Two strictly correlated electrons in a dot of 16 squares

In the continuous plane, the density ρ is constant on unit squares, listed with their lowest corners: A (1,0) 0.05, B (4,0) 0.15, C (0,1) 0.05, D (1,1) 0.1, E (2,1) 0.15, F (3,1) 0.2, G (4,1) 0.2, H (2,2) 0.1, J (3,2) 0.15, K (4,2) 0.2, L (5,2) 0.2, M (3,3) 0.1, P (4,3) 0.15, Q (2,4) 0.05, R (3,4) 0.1, Y (3,5) 0.05. Pairs at distance d repel with w = 1/d. V is the least mean repulsion of any plan, a joint distribution of the 2 positions with density ρ.

Bounds on V are rounded outwards (lower ones down, upper ones up). Gaps come from the printed numbers.

With ∫rρ = (7.35, 4.6) and ∫r²ρ ≈ 43.43, the mean d² of a pair is at most 2(43.43 − 75.18/2) ≈ 11.7, which would need a fixed centre of mass. As w is falling and convex in d², V ≥ 0.292.

A plan on cell centres becomes a continuous one, with the same distances, when all particles slide together across their cells. This one gives V ≤ 0.356:
probability | cells | d² | repulsion, rounded
0.05 | AK | 13 | 0.277
0.15 | BJ | 5 | 0.447
0.05 | CK | 17 | 0.243
0.1 | DK | 10 | 0.316
0.1 | EL | 10 | 0.316
0.05 | EP | 8 | 0.354
0.1 | FP | 5 | 0.447
0.05 | FR | 9 | 0.333
0.05 | FY | 16 | 0.250
0.1 | GM | 5 | 0.447
0.05 | GQ | 13 | 0.277
0.05 | GR | 10 | 0.316
0.1 | HL | 9 | 0.333

For a lower bound, take any plan and round each coordinate up or down at random, independently and without bias, to a mesh of spacing h. That adds a variance of h²/6 on average, so if w″ ≤ κ the repulsion rises by at most κh²/6 for each pair and axis, or κh²/3 in all. Lowering 1/d to (3c² − d²)/(2c³) for d < c makes κ = 2/c³. Whatever the plan, each cell's weight goes equally to its corners, giving node occupations m. So for any potential u on the nodes, the rounded plan costs at least the mesh bound, Σmu + min(repulsion − Σu), minimized over all their configurations. For h = 1 and c = 3, with an optimal u rounded:
y = 0, x = 1, 2, 4, 5: m = 0.0125, 0.0125, 0.0375, 0.0375; u = 0.012, 0.054, 0.11, 0.08
y = 1, x = 0, 1, 2, 3, 4, 5: m = 0.0125, 0.05, 0.075, 0.0875, 0.1375, 0.0875; u = 0, 0.054, 0.109, 0.176, 0.193, 0.154
y = 2, x = 0, 1, 2, 3, 4, 5, 6: m = 0.0125, 0.0375, 0.0875, 0.15, 0.1875, 0.15, 0.05; u = 0.008, 0.065, 0.148, 0.239, 0.258, 0.201, 0.11
y = 3, x = 2, 3, 4, 5, 6: m = 0.025, 0.0875, 0.15, 0.1375, 0.05; u = 0.131, 0.213, 0.239, 0.184, 0.093
y = 4, x = 2, 3, 4, 5: m = 0.0125, 0.0625, 0.0875, 0.0375; u = 0.092, 0.139, 0.156, 0.117
y = 5, x = 2, 3, 4: m = 0.0125, 0.05, 0.0375; u = 0.035, 0.065, 0.073
y = 6, x = 3, 4: m = 0.0125, 0.0125; u = 0, 0.008
Rounded down, Σmu is 0.3317 and the minimum is −0.016, with particles at (4, 0) and (4, 4).

Finer meshes, with upper bounds from sliding plans across cells of side h (the best of which stands for V in gap/V), give
h | nodes | c | mesh bound | κh²/3, rounded up | V ≥ | V ≤ | gap/V | time
1 | 31 | 3 | 0.315 | 0.025 | 0.290 | 0.356 | 20% | 0.02 s
1/2 | 93 | 2.8 | 0.3258 | 0.0076 | 0.3182 | 0.3377 | 5.9% | 0.03 s
1/3 | 187 | 2.8 | 0.3276 | 0.0034 | 0.3242 | 0.3350 | 3.2% | 0.07 s
1/4 | 313 | 2.7 | 0.3298 | 0.0022 | 0.3276 | 0.3340 | 1.9% | 0.2 s
1/6 | 661 | 2.7 | 0.3303 | 0.0010 | 0.3293 | 0.3334 | 1.2% | 0.7 s
1/8 | 1137 | 2.7 | 0.3304 | 0.0006 | 0.3298 | 0.3332 | 1.0% | 2 s

Averages over the finest plan (uncertified):
one electron in | its partner's position | distance
A, around (1.5, 0.5) | (4.1, 2.7) | 3.4
B, around (4.5, 0.5) | (3.7, 3.1) | 2.8
C, around (0.5, 1.5) | (4.1, 2.2) | 3.7
D, around (1.5, 1.5) | (4.6, 2.4) | 3.3
E, around (2.5, 1.5) | (5.0, 2.8) | 2.9
F, around (3.5, 1.5) | (4.4, 4.0) | 3.0
G, around (4.5, 1.5) | (2.8, 3.8) | 3.1
H, around (2.5, 2.5) | (5.1, 1.9) | 2.8
J, around (3.5, 2.5) | (4.2, 1.6) | 3.0
K, around (4.5, 2.5) | (1.5, 1.3) | 3.3
L, around (5.5, 2.5) | (2.8, 2.0) | 2.8
M, around (3.5, 3.5) | (4.5, 0.9) | 2.9
P, around (4.5, 3.5) | (3.3, 1.1) | 2.8
Q, around (2.5, 4.5) | (4.4, 1.7) | 3.4
R, around (3.5, 4.5) | (4.0, 1.4) | 3.2
Y, around (3.5, 5.5) | (3.7, 1.9) | 3.6